Conditions for an energy difference from 2-RDM bounds: 7 electrons in 6 orbitals of the radical cation of azomethane with its C1–N2–N3–C4 dihedral at 110°

C₂H₆N₂⁺, the radical cation of azomethane (SMILES C/N=N/C, with its heavy atoms numbered from the left), turned about its N2–N3 bond so that the dihedral C1–N2–N3–C4 is 110° (from 180°). Bond lengths in Å: N2–N3 1.18. We keep 7 electrons in 6 localized ROHF/6-31G* orbitals of the doublet, and freeze the other 24. Filled in the mean field: 1 = σ(N2–N3), 2 = π(N2–N3), 3 = π′(N2–N3). Half filled: 4 = π*(N2–N3). Empty: 5 = π*′(N2–N3), 6 = σ*(N2–N3).

H = Σ h_pq E_pq + ½ Σ (pq|rs)(E_pq E_rs − δ_qr E_ps), where E_pq = a_p†a_q + b_p†b_q, and a and b annihilate up and down electrons. Our bounds are for this finite model, defined by these rounded integrals, with h_pq = h_qp, (pq|rs) = (qp|rs) = (rs|pq) and all others zero. Repulsion integrals under 8 were replaced by their mean field. All energies are in millihartree.
h11 = −5281, h22 = −3988, h33 = −3987, h44 = −3486, h55 = −3638, h66 = −3631, h13 = −45, h14 = 124, h25 = 5, h26 = −122, h34 = −45, h56 = 32
(11|11) = 893, (11|22) = 609, (11|33) = 618, (11|44) = 543, (11|55) = 605, (11|66) = 810, (22|22) = 552, (22|33) = 506, (22|44) = 512, (22|55) = 515, (22|66) = 599, (33|33) = 547, (33|44) = 472, (33|55) = 550, (33|66) = 604, (44|44) = 498, (44|55) = 494, (44|66) = 556, (55|55) = 580, (55|66) = 619, (66|66) = 802
(12|12) = 74, (13|13) = 77, (14|14) = 28, (15|15) = 31, (16|16) = 176, (23|23) = 36, (24|24) = 160, (25|25) = 25, (26|26) = 35, (34|34) = 18, (35|35) = 162, (36|36) = 36, (45|45) = 31, (46|46) = 40, (56|56) = 46
(11|13) = 24, (11|14) = −45, (11|26) = 36, (11|34) = 15, (11|56) = −10, (22|26) = 27, (22|34) = −8, (33|14) = −17, (33|25) = −15, (33|26) = 16, (44|13) = 9, (44|26) = 11, (55|14) = −15, (55|25) = −9, (55|26) = 14, (55|34) = 9, (55|56) = −10, (66|13) = 20, (66|14) = −38, (66|26) = 22, (66|34) = 8, (66|56) = −9
(12|16) = 30, (12|23) = −12, (12|24) = 45, (12|35) = 28, (12|46) = 33, (13|14) = 10, (13|25) = 21, (13|56) = 52, (14|26) = 20, (14|56) = 14, (15|23) = 12, (15|35) = −11, (15|36) = 29, (15|46) = 12, (16|23) = −32, (16|24) = 113, (16|35) = 127, (16|36) = 15, (16|45) = 34, (16|46) = −32, (23|24) = −42, (23|35) = −44, (23|45) = 9, (23|46) = 10, (24|35) = 123, (24|36) = 16, (24|45) = 36, (24|46) = −21, (25|34) = 15, (25|56) = 13, (35|36) = 11, (35|45) = 36, (35|46) = −30

Let Δ be the energy of the lowest triplet with 8 electrons less that of the lowest doublet with 7, which is the energy of attaching an electron within these orbitals. The difference of two lower bounds only estimates Δ. A rigorous window takes each lower bound against the other state's upper bound, so its width is the sum of the two gaps. Which conditions narrow it? The variational 2-RDM (two-electron reduced density matrix) lower bound, or bootstrap, is a semidefinite program. Its unknowns are the one- and two-body moments (expectation values), and it minimizes ⟨H⟩ under conditions that the true state meets. The moments that it finds, the minimizer, need not be those of any state. They can be taken real, and averaged over spin rotations and the changes of orbitals' signs that leave H unchanged. For an open shell, averaging over rotations makes the program smaller but the bound weaker. We start with the sum rules ⟨N⟩ = 7, ⟨E_pq N⟩ = 7⟨E_pq⟩ and ⟨S²⟩ = ¾ for the doublet, or ⟨N⟩ = 8, ⟨E_pq N⟩ = 8⟨E_pq⟩ and ⟨S²⟩ = 2 for the triplet, and with ⟨O†O⟩ ≥ 0 for every O that removes two electrons (the P condition), adds two (Q) or moves one (G). At each step we try further conditions, going on to larger ones, up to a limit, if none gains much. We shortlist them by their results, and from that list keep for both states the cheapest that narrows the window at least half as much as the best. Where a cost differs between the states we give the larger.

For orbital 1, say, α1 = a1†a1, β1 = b1†b1, α1′ = 1 − α1, n1 = E11, m1 = 2 − n1, q1 = n1 − 1, S1 is its spin, and z1, s1 and d1 project on zero, single and double occupation. Numbers are computed in floating point unless they are called proved. Proved bounds are rounded outwards. Unproved energies and gains can be off by 1 in their last digit, as we round them so that they add up. Working uses the printed numbers, an expectation value given without working uses the unrounded moments, and a 0 may be a small number rounded.

The upper bounds come from trial states. Their main configurations are given as the number of electrons in each orbital, with their weights rounded down.
With 7 electrons, the lowest doublet eigenvector is at −18686.843, with 222100 94.2%, 220120 1.9%, 211210 1.7%, 121111 0.56%, 212110 0.29%, 221200 0.26%.
With 8 electrons, the lowest triplet eigenvector is at −18696.089, with 222110 97.4%, 211220 1.4%, 121121 0.35%, 112211 0.31%, 022112 0.22%, 212111 0.04%.
They put Δ at −9.246.

Step 1. P, Q and G leave gaps of 8.510 and 5.043. So the difference of the two lower bounds has an error of +3.467, and the window on Δ has width 13.553.

We look at the doublet. We show a few of the moments, rounded, in units of 10⁻⁴. We mostly pick ones that differ a lot from the trial state's, or that a test below depends on.
moment | meaning | trial state | minimizer
d6 | σ*(N2–N3) doubly occupied | 30 | 60
n5 | electrons in π*′(N2–N3) | 710 | 890
m3n5 | holes in π′(N2–N3) times electrons in π*′(N2–N3) | 1057 | 1234
S3·S4 | spin correlation of π′(N2–N3) and π*(N2–N3) | 0 | 116
S5·S6 | spin correlation of π*′(N2–N3) and σ*(N2–N3) | −28 | −68
E61² | a pair from σ(N2–N3) to σ*(N2–N3) | −962 | −1129
E42E53 | electrons from π(N2–N3) to π*(N2–N3) and from π′(N2–N3) to π*′(N2–N3) | −1784 | −2123
Against the trial state, the minimizer changes the terms of H that move no electrons by +12.57. Among the others, it saves most on moving two electrons from π(N2–N3) and π′(N2–N3) to π*(N2–N3) and π*′(N2–N3) (−8.64), then a pair from σ(N2–N3) to σ*(N2–N3) (−2.93).

To find the numbered tests, we scan thousands of simple inequalities at the minimizer, and pick a few that it breaks, favouring short ones with a large estimated gain.

Erdahl's T2 condition is ⟨O†O + OO†⟩ ≥ 0 for any sum O of products of a creator followed by two annihilators. The three-body terms cancel. T2′ extends T2 by letting each of its two squares add its own single annihilators, on any of the same orbitals, to O.
(1) This tests the amplitude for moving an electron from π′(N2–N3) to π*(N2–N3) with the T2′ operators u = E43a5, v = E45a3 and w = q4a5, writing (u,v) for ⟨u†v + vu†⟩.
(u,u) = ⟨½ m3 + ½ n5 + ½ m3q4 − ½ m3n5 − ½ q4n5 − 2 S3·S4⟩ = ½(785) + ½(890) + ½(232) − ½(1234) − ½(214) − 2(116) = −2.5, which is already impossible
(v,v) = ⟨½ m3 + ½ n5 + ½ m3q4 − ½ m3n5 − ½ q4n5 − 2 S4·S5⟩ = ½(785) + ½(890) + ½(232) − ½(1234) − ½(214) − 2(−51) = 331.5
(w,w) = ⟨1 − s4⟩ = 10000 − 9770 = 230
(u,v) = ⟨−¼ m3 − ¼ n5 − ¼ m3q4 + ¼ m3n5 + ¼ q4n5 + S3·S4 − S3·S5 + S4·S5⟩ = −¼(785) − ¼(890) − ¼(232) + ¼(1234) + ¼(214) + 116 − (−173) + (−51) ≈ 123
(u,w) = ⟨−E43 + E43n4 + ½ E43n5⟩ = −411 + 403 + ½(−140) = −78
(v,w) = ⟨½ E43 − ½ E43n4 + ½ E53E45⟩ = ½(411) − ½(403) + ½(181) = 94.5
For O = 3u − v + w, (O,O) = 9(−2.5) + 331.5 + 230 − 6(123) + 6(−78) − 2(94.5) = −856, which is impossible. The trial state gives 1548. Mixing in 856/2404 ≈ 36% of the trial state would repair it, so alone it can close at most that much of the gap.

(2) W = 3 S5·S6 + 2 S1·S6 vanishes unless σ*(N2–N3) has an unpaired electron. If only orbital 5 has one too, W ≥ −9/4, and if only 1 has, W ≥ −3/2. If both have, W is 5/4 in the quartet and −5/4 ± ½√7 in the doublets. So, rounding down, W ≥ −(21/8) s6.
⟨(21/8) s6 + 3 S5·S6 + 2 S1·S6⟩ = (21/8)(62) + 3(−68) + 2(−41) ≈ −123, which is impossible. The trial state gives 69. So alone it can close at most 123/192 ≈ 64% of the gap.

We look at the triplet.
moment | meaning | trial state | minimizer
d6 | σ*(N2–N3) doubly occupied | 30 | 68
S1·S4 | spin correlation of σ(N2–N3) and π*(N2–N3) | −1 | 17
S1·S6 | spin correlation of σ(N2–N3) and σ*(N2–N3) | −45 | −32
E61² | a pair from σ(N2–N3) to σ*(N2–N3) | −967 | −1191
E52E43 | electrons from π(N2–N3) to π*′(N2–N3) and from π′(N2–N3) to π*(N2–N3) | 1183 | 1299
Against the trial state, the minimizer changes the terms of H that move no electrons by +5.84. Among the others, it saves most on moving a pair from σ(N2–N3) to σ*(N2–N3) (−3.93), then two electrons from π(N2–N3) and π′(N2–N3) to π*(N2–N3) and π*′(N2–N3) (−2.50), then two electrons from σ(N2–N3) and π′(N2–N3) to π*′(N2–N3) and σ*(N2–N3) (−1.45).

(3) The spin of σ(N2–N3) can couple to σ*(N2–N3) only while that holds one electron, and S1·S6 is −¾ in a singlet and ¼ in a triplet. So S1·S6 ≥ −¾ s6.
⟨¾ s6 + S1·S6⟩ = ¾(34) + (−32) = −6.5, which is impossible. The trial state gives 14.1. So alone it can close at most 6.5/20.6 ≈ 32% of the gap.

T1 is like T2, but for products of three annihilators. Braces limit O to some orbitals. Three sets in braces give the orbitals for each of O's three factors. Doublet or quartet limits O to that spin. We can ask that a few orbitals have a positive reduced density matrix, with only the electron numbers and spins that the other orbitals can complete. Its higher moments are new unknowns, shared with any other condition on those orbitals.
A condition's cost is its number of Lagrange multipliers: one for an equation or inequality, and r(r + 1)/2 for each spin block with r rows, which makes 2034 for P, Q and G. Its gain is the rise in the bound when we add it and solve again.
To search for good orbitals for a type of condition, we estimate the gains of many choices for one state, solve with up to three of the most promising, and list the best for that state. Other candidates may just take the orbitals of a numbered test. In all we solve with 26 conditions, and list 13.
condition | cost | doublet's gain | triplet's gain | error | width
(1) alone | 1 | 0.057 | 0.000 | +3.410 | 13.496
(2) alone | 1 | 0.480 | 0.000 | +2.987 | 13.073
(3) alone | 1 | 0.000 | 0.038 | +3.505 | 13.515
density matrix of {1,6} | 15 | 0.000 | 0.042 | +3.509 | 13.511
T1 on {3,4,5} | 37 | 0.211 | 0.000 | +3.256 | 13.342
quartet T1 on {1,2,3,4,6} | 55 | 0.167 | 0.041 | +3.341 | 13.345
density matrix of {1,5,6} | 104 | 0.735 | 0.295 | +3.027 | 12.523
(2) for every choice of orbitals | 120 | 0.490 | 0.033 | +3.010 | 13.030
(1) for every choice of orbitals | 120 | 0.057 | 0.000 | +3.410 | 13.496
doublet T2 on {2,3,4}†{3,5}{3,4,5} | 300 | 0.361 | 0.000 | +3.106 | 13.192
quartet T2 on {1,4,5,6}†{1,3,5,6}{2,3,5,6} | 820 | 1.532 | 0.179 | +2.114 | 11.842
T1 on {1,2,3,4,6} | 875 | 1.095 | 0.711 | +3.083 | 11.747
T1 on {5,6}{1,2,3,4}{1,2,4,5,6} | 1217 | 2.078 | 0.453 | +1.842 | 11.022
We keep quartet T2 on {1,4,5,6}†{1,3,5,6}{2,3,5,6}, and the gaps become 6.978 and 4.864.

Step 2. The doublet has the larger gap.
moment | meaning | trial state | minimizer
z1 | σ(N2–N3) empty | 25 | 29
m1n6 | holes in σ(N2–N3) times electrons in σ*(N2–N3) | 189 | 235
S2·S3 | spin correlation of π(N2–N3) and π′(N2–N3) | −45 | −98
S3·S4 | spin correlation of π′(N2–N3) and π*(N2–N3) | 0 | 96
E42E53 | electrons from π(N2–N3) to π*(N2–N3) and from π′(N2–N3) to π*′(N2–N3) | −1784 | −2010

The negative eigenvalues of the whole T1 matrix, over spin orbitals, add up to −705 in those units, with most weight on products of the orbitals 345 (18%), 256 (10%), 344 (9%) and 355 (8%). Those of T2 add up to −2993, led by 4†35 (5%), 3†34 (4%), 5†35 (4%) and 2†25 (4%).

(4) X = n6 − m1, the electrons in σ(N2–N3) and σ*(N2–N3) less 2, takes integer values, so X² ≥ X.
⟨X⟩ = ⟨n6 − m1⟩ = 190 − 157 = 33
⟨X²⟩ = ⟨m1 + n6 + 2 z1 + 2 d6 − 2 m1n6⟩ = 157 + 190 + 2(29) + 2(45) − 2(235) = 25
⟨½X(X − 1)⟩ = ½(25) − ½(33) = −4, which is impossible. The trial state gives 9.4. So alone it can close at most 4/13.4 ≈ 30% of the gap.

(5) This tests the amplitude for moving an electron from π′(N2–N3) to π*(N2–N3) with the T1 operators u = a3b4a5, v = b3a4a5 and w = a4b4a5.
(u,u) = ⟨α3β4α5 + α3′β4′α5′⟩ = ⟨¼ m3 + ¼ n5 − ¼ m3q4 − ¼ m3n5 + ¼ q4n5 − ⅓ S3·S4 + ⅓ S3·S5 − ⅓ S4·S5⟩ = 11
(v,v) = ⟨β3α4α5 + β3′α4′α5′⟩ = ⟨¼ m3 + ¼ n5 − ¼ m3q4 − ¼ m3n5 + ¼ q4n5 − ⅓ S3·S4 − ⅓ S3·S5 + ⅓ S4·S5⟩ = 98
(w,w) = ⟨α4β4α5 + α4′β4′α5′⟩ = ⟨½ − ½ q4 − ½ s4 + ½ q4n5⟩ = 121
(u,v) = ⟨−a3†b4†b3a4⟩ = ⟨⅔ S3·S4⟩ = 64
(u,w) = ⟨−a4†a3 + a4†a3β4 + a4†a3α5⟩ = ⟨−½ E43 + ½ E43n4 + ⅙ E43n5 − ⅙ E53E45⟩ = −66
(v,w) = ⟨b4†b3 − b4†b3α4 − b4†b3α5⟩ = ⟨½ E43 − ½ E43n4 − ⅓ E43n5 − ⅙ E53E45⟩ = 31
For O = 2u − v + w, (O,O) = 4(11) + 98 + 121 − 4(64) + 4(−66) − 2(31) = −319, which is impossible. The trial state gives 200.

We solve with 31 conditions, and list 11. From a long list like this one we also drop some at random, but never the best of all for that state.
condition | cost | doublet's gain | triplet's gain | error | width
(4) alone | 1 | 0.024 | 0.039 | +2.129 | 11.779
(5) with any coefficients | 6 | 0.129 | 0.000 | +1.985 | 11.713
(4) for every choice of orbitals | 15 | 0.024 | 0.074 | +2.164 | 11.744
T2 on {2,3,4}†{5}{3,4,5} | 141 | 0.213 | 0.002 | +1.903 | 11.627
density matrices of {1,2,5}, {1,2,6} and {3,4,5} | 312 | 0.861 | 0.354 | +1.607 | 10.627
doublet T2 on {2,3,4,5}†{3,4}{4,5} | 406 | 0.224 | 0.000 | +1.890 | 11.618
T2 on {2,3,4,5}†{1,6}{4,6} | 484 | 0.006 | 0.462 | +2.570 | 11.374
T1 on {2,3,4,5,6} | 875 | 0.911 | 0.000 | +1.203 | 10.931
T2 on {1,3,4,5}†{4,5}{2,3,4} | 1200 | 0.397 | 0.000 | +1.717 | 11.445
density matrices of {1,3,4,5} and {2,3,4,5} | 1692 | 1.603 | 0.818 | +1.329 | 9.421
all of T1 | 2695 | 2.552 | 1.056 | +0.618 | 8.234
We keep the density matrices of {1,3,4,5} and {2,3,4,5}, and the gaps become 5.375 and 4.046.

Step 3. The doublet has the larger gap.
moment | meaning | trial state | minimizer
m3 | holes in π′(N2–N3) | 680 | 767
n5 | electrons in π*′(N2–N3) | 710 | 808
m1n6 | holes in σ(N2–N3) times electrons in σ*(N2–N3) | 189 | 228
E21² | a pair from σ(N2–N3) to π(N2–N3) | 19 | 38
E42E53 | electrons from π(N2–N3) to π*(N2–N3) and from π′(N2–N3) to π*′(N2–N3) | −1784 | −1925

(6) This tests the amplitude for moving a pair from σ(N2–N3) to π(N2–N3) with the T1 operators u = a1b1a6, v = b1a4a6 and w = a2b2a6.
(u,u) = ⟨α1β1α6 + α1′β1′α6′⟩ = ⟨½ n6 + z1 − ½ m1n6⟩ = ½(179) + 30 − ½(228) = 5.5
(v,v) = ⟨β1α4α6 + β1′α4′α6′⟩ = ⟨¼ m1 + ¼ n6 − ¼ m1q4 − ¼ m1n6 + ¼ q4n6 − ⅓ S1·S4 − ⅓ S1·S6 + ⅓ S4·S6⟩ = ¼(157) + ¼(179) − ¼(54) − ¼(228) + ¼(54) − ⅓(5) − ⅓(−51) + ⅓(−11) ≈ 39
(w,w) = ⟨α2β2α6 + α2′β2′α6′⟩ = ⟨½ n6 + z2 − ½ m2n6⟩ = ½(179) + 17 − ½(111) = 51
(u,v) = ⟨a4†a1β1′ − a4†a1α6⟩ = ⟨½ E41m1 − ⅙ E41n6 + ⅙ E61E46⟩ = ½(6) − ⅙(41) + ⅙(−41) ≈ −10.7
(u,w) = ⟨a2†b2†b1a1⟩ = ⟨½ E21²⟩ = ½(38) = 19
(v,w) = ⟨−a4†b1†b2a2⟩ = ⟨−½ E12E42⟩ = −½(−6) = 3
For O = 3u + v − w, (O,O) = 9(5.5) + 39 + 51 + 6(−10.7) − 6(19) − 2(3) ≈ −45, which is impossible. The trial state gives 91.

We solve with 12 conditions, and list 9.
condition | cost | doublet's gain | triplet's gain | error | width
T1 on {1,2,4,6} | 220 | 0.238 | 0.098 | +1.189 | 9.085
density matrices of {1,2,6}, {1,3,6}, {1,5,6} and {2,5,6} | 416 | 0.460 | 0.626 | +1.495 | 8.335
density matrices of {1,2,4}, {1,2,6}, {1,3,6} and {2,4,6} | 416 | 0.354 | 0.701 | +1.676 | 8.366
doublet T2 on {1,2,6}†{1,6}{2,4,6} | 561 | 0.115 | 0.455 | +1.669 | 8.851
T2 on {2,6}†{1,3,4}{2,5,6} | 837 | 0.273 | 0.427 | +1.483 | 8.721
density matrix of {1,3,5,6} | 846 | 1.056 | 1.309 | +1.582 | 7.056
density matrix of {1,2,4,6} | 846 | 0.782 | 1.390 | +1.937 | 7.249
all of T1 | 2695 | 1.515 | 0.931 | +0.745 | 6.975
quartet T2 | 4095 | 1.447 | 1.003 | +0.885 | 6.971
We keep the density matrix of {1,3,5,6}, and the gaps become 4.319 and 2.737. The window is narrower, but the two errors cancel less well than before.

Step 4. The doublet has the larger gap.
moment | meaning | trial state | minimizer
m3 | holes in π′(N2–N3) | 680 | 749
n5 | electrons in π*′(N2–N3) | 710 | 803
m3n5 | holes in π′(N2–N3) times electrons in π*′(N2–N3) | 1057 | 1183
E53² | a pair from π′(N2–N3) to π*′(N2–N3) | −2713 | −2887
E41E62 | electrons from σ(N2–N3) to π*(N2–N3) and from π(N2–N3) to σ*(N2–N3) | 170 | 13

We solve with 7 conditions, and list 5.
condition | cost | doublet's gain | triplet's gain | error | width
quartet T1 | 210 | 0.100 | 0.000 | +1.482 | 6.956
density matrices of {1,2,4}, {1,2,6}, {1,4,6} and {2,4,6} | 416 | 0.126 | 0.703 | +2.159 | 6.227
density matrix of {1,2,4,6} | 846 | 0.589 | 1.189 | +2.182 | 5.278
all of T1 | 2695 | 1.015 | 0.481 | +1.048 | 5.560
doublet T2 on {1,2,4,6}†{2,3,4,5}{1,2,4,5,6} | 7750 | 0.504 | 0.852 | +1.930 | 5.700
We keep the density matrix of {1,2,4,6}, and the gaps become 3.730 and 1.548. The window is narrower, but the two errors cancel less well than before.

In one more step we find no promising test that differs much from the earlier ones. We solve with 6 conditions, but the one that we would keep narrows the window by only 2%. We stop without it.

For comparison, P, Q and G would leave 4.814 and 3.844 with all of T1 at a cost of 2695, or 0.923 and 0.375 with all of T2′ at a cost of 30201.

For the member of the multiplet with Sz = S, which S₊ annihilates, instead of the average over rotations, P, Q and G alone would cost 5772 and leave an energy gap of 4.427 for the doublet and 0.811 for the triplet.

For the conditions that we kept, the Lagrange multipliers write H as a constant plus terms with nonnegative expectation values (a sum-of-squares certificate, too long to print). Rounding them and the trial states, checking in exact arithmetic and rounding the result outwards proves −18690.573 ≤ E(doublet) ≤ −18686.842 and −18697.638 ≤ E(triplet) ≤ −18696.088.
So −10.796 ≤ Δ ≤ −5.515.